Temple's inequality by Wick ordering in three dimensions

(a) A particle in three dimensions has H = −∇² + V with V = x⁴/2 + x²z²/5 + y⁴/4 + y²z²/5 + y² + z² (ħ²/2m = 1). E₀ is its lowest energy. Enclose E₀ from the mean and variance of H in a Gaussian.
(b) As in (a), with V = x⁴/2 + x²z²/2 + y⁴/4 + y²z²/5 + y² + z².
(c) As in (a), with V = x⁴/2 + 2x²z² + y⁴/4 + y²z²/5 + y² + z².

Bounds are rounded outwards (lower ones down, upper ones up), and energy variances are rounded up. Gaps and percentages come from the rounded numbers as printed.

(a) The ground state is unchanged by every reversal of coordinates that keeps V; let E₁ be the next such level. With V₀ = x² + y² + z²,
  V − V₀ = (1/2)(x² − 1)² + y⁴/4 + x²z²/5 + y²z²/5 − 1/2
V₀'s first such excited state is the one that grows as x² times its Gaussian, at 1 + 1 + 1 + 2 + 2 = 7, so E₁ ≥ 7 − 1/2 = 13/2 = ρ. If E₁ ≥ ρ, then (H − E₀)(H − ρ) ≥ 0, so a state of mean energy η < ρ and variance σ² gives Temple's bounds η − σ²/(ρ − η) ≤ E₀ ≤ η.

If a Gaussian φ² gives x the variance α, the Wick powers :x²: = x² − α, :x³: = x³ − 3αx and :x⁴: = x⁴ − 6αx² + 3α² are orthogonal, with ⟨(:xⁿ:)²⟩ = n!αⁿ. Mixed powers are their products. In them, the constant term of Hφ/φ is η and the rest gives σ².

Take φ = e^(−x²/2 − y²/2 − z²/2), with variances (1/2, 1/2, 1/2). Then
  Hφ/φ = x⁴/2 + x²z²/5 + y⁴/4 + y²z²/5 − x² + 3
    = (1/2):x⁴: + (1/5):x²z²: + (1/4):y⁴: + (1/5):y²z²: + (3/5):x²: + (17/20):y²: + (1/5):z²: + 253/80
  σ² = (1/2)²(3/2) + (1/5)²(1/4) + (1/4)²(3/2) + (1/5)²(1/4) + (3/5)²(1/2) + (17/20)²(1/2) + (1/5)²(1/2) ≤ 1.05
with 36% of that from :x⁴:. So η = 253/80 and E₀ ≥ 253/80 − 1.05/(13/2 − 253/80) = 20277/7120 > 2.847.

Take φ = e^(−5x²/8 − 5y²/8 − z²/2), with variances (2/5, 2/5, 1/2). Then
  Hφ/φ = x⁴/2 + x²z²/5 + y⁴/4 + y²z²/5 − 25x²/16 − 9y²/16 + 7/2
    = (1/2):x⁴: + (1/5):x²z²: + (1/4):y⁴: + (1/5):y²z²: − (21/80):x²: + (11/80):y²: + (4/25):z²: + 309/100
  σ² = (1/2)²(384/625) + (1/5)²(4/25) + (1/4)²(384/625) + (1/5)²(4/25) + (21/80)²(8/25) + (11/80)²(8/25) + (4/25)²(1/2) ≤ 0.246
with 62% of that from :x⁴:. So η = 309/100 and E₀ ≥ 309/100 − 0.246/(13/2 − 309/100) > 3.017.

So 3.017 ≤ E₀ ≤ 3.090, a gap of 2.4% of the zero-point energy. Numerically (uncertified) E₀ ≈ 3.0636. On the same scale the lower bounds 2.847 and 3.017 miss it by 7.1% and 1.5%, and the upper bounds 3.163 and 3.090 by 3.2% and 0.86%.

(b) With V₀ = x² + y² + z²,
  V − V₀ = (1/2)(x² − 1)² + y⁴/4 + x²z²/2 + y²z²/5 − 1/2
V₀'s first such excited state is the one that grows as x² times its Gaussian, at 1 + 1 + 1 + 2 + 2 = 7, so E₁ ≥ 7 − 1/2 = 13/2 = ρ.

Take φ = e^(−x²/2 − y²/2 − z²/2), with variances (1/2, 1/2, 1/2). Then
  Hφ/φ = x⁴/2 + x²z²/2 + y⁴/4 + y²z²/5 − x² + 3
    = (1/2):x⁴: + (1/2):x²z²: + (1/4):y⁴: + (1/5):y²z²: + (3/4):x²: + (17/20):y²: + (7/20):z²: + 259/80
  σ² = (1/2)²(3/2) + (1/2)²(1/4) + (1/4)²(3/2) + (1/5)²(1/4) + (3/4)²(1/2) + (17/20)²(1/2) + (7/20)²(1/2) ≤ 1.25
with 30% of that from :x⁴:. So η = 259/80 and E₀ ≥ 259/80 − 1.25/(13/2 − 259/80) = 59599/20880 > 2.854.

Take φ = e^(−5x²/8 − 5y²/8 − 5z²/8), with variances (2/5, 2/5, 2/5). Then
  Hφ/φ = x⁴/2 + x²z²/2 + y⁴/4 + y²z²/5 − 25x²/16 − 9y²/16 − 9z²/16 + 15/4
    = (1/2):x⁴: + (1/2):x²z²: + (1/4):y⁴: + (1/5):y²z²: − (13/80):x²: + (47/400):y²: − (113/400):z²: + 3147/1000
  σ² = (1/2)²(384/625) + (1/2)²(64/625) + (1/4)²(384/625) + (1/5)²(64/625) + (13/80)²(8/25) + (47/400)²(8/25) + (113/400)²(8/25) ≤ 0.261
with 59% of that from :x⁴:. So η = 3147/1000 and E₀ ≥ 3147/1000 − 0.261/(13/2 − 3147/1000) > 3.069.

So 3.069 ≤ E₀ ≤ 3.147, a gap of 2.5% of the zero-point energy. Numerically (uncertified) E₀ ≈ 3.1203. On the same scale the lower bounds 2.854 and 3.069 miss it by 8.5% and 1.6%, and the upper bounds 3.238 and 3.147 by 3.8% and 0.86%.

(c) With V₀ = x² + y² + z²,
  V − V₀ = (1/2)(x² − 1)² + y⁴/4 + 2x²z² + y²z²/5 − 1/2
V₀'s first such excited state is the one that grows as x² times its Gaussian, at 1 + 1 + 1 + 2 + 2 = 7, so E₁ ≥ 7 − 1/2 = 13/2 = ρ.

Take φ = e^(−x² − y²/2 − z²/2), with variances (1/4, 1/2, 1/2). Then
  Hφ/φ = x⁴/2 + 2x²z² + y⁴/4 + y²z²/5 − 4x² + 4
    = (1/2):x⁴: + 2:x²z²: + (1/4):y⁴: + (1/5):y²z²: − (9/4):x²: + (17/20):y²: + (3/5):z²: + 573/160
  σ² = (1/2)²(3/32) + 2²(1/16) + (1/4)²(3/2) + (1/5)²(1/4) + (9/4)²(1/8) + (17/20)²(1/2) + (3/5)²(1/2) ≤ 1.56
with 41% of that from :x²:. So η = 573/160 and E₀ ≥ 573/160 − 1.56/(13/2 − 573/160) = 45531/14944 > 3.046.

Take φ = e^(−2x²/3 − 2y²/3 − 2z²/3), with variances (3/8, 3/8, 3/8). Then
  Hφ/φ = x⁴/2 + 2x²z² + y⁴/4 + y²z²/5 − 16x²/9 − 7y²/9 − 7z²/9 + 4
    = (1/2):x⁴: + 2:x²z²: + (1/4):y⁴: + (1/5):y²z²: + (7/72):x²: − (101/720):y²: + (17/360):z²: + 4321/1280
  σ² = (1/2)²(243/512) + 2²(81/1024) + (1/4)²(243/512) + (1/5)²(81/1024) + (7/72)²(9/32) + (101/720)²(9/32) + (17/360)²(9/32) ≤ 0.477
with 66% of that from :x²z²:. So η = 4321/1280 and E₀ ≥ 4321/1280 − 0.477/(13/2 − 4321/1280) > 3.223.

So 3.223 ≤ E₀ ≤ 3.376, a gap of 4.6% of the zero-point energy. Numerically (uncertified) E₀ ≈ 3.3428. On the same scale the lower bounds 3.046 and 3.223 miss it by 8.9% and 3.6%, and the upper bounds 3.582 and 3.376 by 7.2% and 0.99%.